An electron outside a charged metal sphere

The sphere has radius a = 3 and charge 2, and the electron has ℓ = 1. At height z, with the centrifugal term included, v = 0.25/z − 0.25/(z + 6) − 2.5/(z + 3)² + 2/(z + 3). In atomic units H = −½ d²/dz² + V on the continuum z > 0, with a hard wall at 0 and V = −v. Enclose E, the second level.

Bounds are rounded outwards (lower ones down, upper ones up). Gaps come from the printed numbers.

Near 0, v ≈ 0.25/z + 25/72, and far out v ≈ 2/(z + 3) − 1/(z + 3)² + 13.5/(z + 3)⁴.

Some values, each from the unrounded v:
z | z·v | V
0.3 | 0.351 | −1.17
0.9 | 0.531 | −0.590
2 | 0.788 | −0.394
4 | 1.09 | −0.272
7 | 1.34 | −0.191
9 | 1.44 | −0.160
10 | 1.48 | −0.148
20 | 1.70 | −0.0851
40 | 1.84 | −0.0460

Temple's E ≥ ⟨H⟩ − variance/(ρ − ⟨H⟩) needs a floor ρ under all but two levels. Counting nodes in a staircase below V gives ρ = −0.0822.

Lehmann's and Ritz's bounds from z (1 + (α − 0.25)z)exp(−αz), with a geometric sequence of α chosen afresh in each row. The moments (uncertified) are Ritz's, and the variance is that of the mixture with the highest Temple bound. Gaps are relative to the binding at the best upper bound.
functions | first α | ratio | ⟨z⟩ | ⟨v⟩ | variance | lower | upper | gap/binding | seconds, given the α
2 | 0.33 | 1.5 | 9.39 | 0.185 | 9.6e-5 | −0.1301 | −0.1279 | 0.017 | 0.02
3 | 0.39 | 1.3 | 8.93 | 0.191 | 9.7e-6 | −0.12873 | −0.12857 | 0.0012 | 0.02
4 | 0.3 | 1.3 | 8.71 | 0.193 | 6.0e-7 | −0.1287053 | −0.1286988 | 5.1e-5 | 0.03
6 | 0.3 | 1.2 | 8.70 | 0.193 | 1.4e-8 | −0.12870282 | −0.12870263 | 1.5e-6 | 0.03
9 | 0.3 | 1.2 | 8.70 | 0.193 | 2.1e-11 | −0.12870264714 | −0.12870264679 | 2.7e-9 | 0.04

So −0.12870264714 ≤ E ≤ −0.12870264679. Half of the variance comes from z < 3.0 with two functions, and from z < 29 with 9. The state is bound by about 3500 meV, 0.46 nm above the wall on average.

Varying a:
a | lower | upper
1.05 | −0.18141 | −0.18140
2.1 | −0.14746 | −0.14745
3 | −0.12871 | −0.12870
4.2 | −0.11140 | −0.11139
8.4 | −0.07938 | −0.07937